Quenched free energy of a disordered Ising chain in a field

Ising spins ± sit on an infinite chain. A step adds a spin, with weight x if it equals the last one, times u if it is + or v if it is −. Steps are independently of type A with v = 3 or B with v = 1, equally likely, and x = 2 and u = 1 throughout. Bound γ = lim ⟨ln Z⟩/N = −βf per step.

Bounds are rounded outwards (lower ones down, upper ones up), as are the least and greatest ratios below. Gaps come from the printed numbers.

The state is the last spin, + or −. From the old state (row) to the new (column), the transfer matrices are A = [2 3; 1 6] and B = [2 1; 1 2].

By Jensen, averaging Z itself bounds γ from above: (1/2)A + (1/2)B = [2 2; 1 4] has the characteristic polynomial λ² − 6λ + 6 and top eigenvalue 3 + √3 ≈ 4.7321, so γ ≤ 1.5544. Multiplying each type's matrix by some c > 0 only adds ⟨ln c⟩ to γ, but can improve this annealed bound (Morita). Annealing shifts the types' frequencies to 0.697 and 0.303, and c = (3, 7) counters that. It gives [10 8; 5 16], with eigenvalue 20, and subtracting (1/2) ln 3 + (1/2) ln 7 leaves γ ≤ 1.4735. Such weights on runs of 2, 3 and 4 steps give 1.473033, 1.4730211 and 1.4730202. From below, ln Z is convex in the entries' logarithms, so each entry may be replaced by its geometric mean: [2 1.7321; 1 3.4641] has eigenvalue 4.2380, and γ ≥ 1.4440.

End the product of matrices with the column e = (2, 3), which doesn't change γ. A step M after the k steps W multiplies Z by a weighted mean of the ratios of WMe's components to We's, whatever came earlier. So the mean logarithms of the least and greatest ratio bound γ.
k = 0: Ae = (13, 20): 13/2 to 20/3; Be = (7, 8): 8/3 to 7/2. So (1/2) ln(13/2) + (1/2) ln(8/3) ≤ γ ≤ (1/2) ln(20/3) + (1/2) ln(7/2), or 1.426 ≤ γ ≤ 1.575.
k = 1: AAe = (86, 133): 86/13 to 133/20; ABe = (38, 55): 11/4 to 38/13; BAe = (46, 53): 46/7 to 53/8; BBe = (22, 23): 23/8 to 22/7. So (1/4) ln(86/13) + (1/4) ln(11/4) + (1/4) ln(46/7) + (1/4) ln(23/8) ≤ γ ≤ (1/4) ln(133/20) + (1/4) ln(38/13) + (1/4) ln(53/8) + (1/4) ln(22/7), or 1.459 ≤ γ ≤ 1.501.
k = 2: AAAe = (571, 884): 571/86 to 884/133; AABe = (241, 368): 368/133 to 241/86; ABAe = (251, 364): 251/38 to 364/55; ABBe = (113, 160): 32/11 to 113/38; BAAe = (305, 352): 305/46 to 352/53; BABe = (131, 148): 148/53 to 131/46; BBAe = (145, 152): 145/22 to 152/23; BBBe = (67, 68): 68/23 to 67/22. So 1.469 ≤ γ ≤ 1.481.
k = 3: AAAAe = (3794, 5875): 6.644 to 6.646; AAABe = (1586, 2449): 2.770 to 2.778; AABAe = (1594, 2435): 6.614 to 6.617; AABBe = (706, 1073): 2.915 to 706/241; ABAAe = (1666, 2417): 6.637 to 6.641; ABABe = (706, 1019): 2.799 to 706/251; ABBAe = (746, 1057): 746/113 to 6.607; ABBBe = (338, 475): 95/32 to 338/113; BAAAe = (2026, 2339): 6.642 to 6.645; BAABe = (850, 977): 977/352 to 170/61; BABAe = (866, 979): 866/131 to 979/148; BABBe = (386, 433): 433/148 to 386/131; BBAAe = (962, 1009): 962/145 to 6.639; BBABe = (410, 427): 427/152 to 82/29; BBBAe = (442, 449): 442/67 to 449/68; BBBBe = (202, 203): 203/68 to 202/67. The unrounded ratios give 1.4719 ≤ γ ≤ 1.4752.

Gaps are relative to the plain annealed bound's excess over the last row's midpoint, 0.0814.
k | sequences | γ ≥ | γ ≤ | gap | time
3 | 16 | 1.4719 | 1.4752 | 4.1% | <0.01 s
4 | 32 | 1.47272 | 1.47364 | 1.1% | <0.01 s
5 | 64 | 1.47293 | 1.47320 | 0.33% | <0.01 s
6 | 128 | 1.472997 | 1.473069 | 0.088% | <0.01 s
7 | 256 | 1.473013 | 1.473034 | 0.026% | <0.01 s
8 | 512 | 1.4730182 | 1.4730239 | 0.0070% | <0.01 s
10 | 2,048 | 1.47301989 | 1.47302034 | 0.00055% | 0.01 s

The periodic chain AB = [7 8; 8 13] grows at 1.4601 per step, below γ. Long pure stretches, with eigenvalues 4 + √7 and 3, give 1.4963, above γ.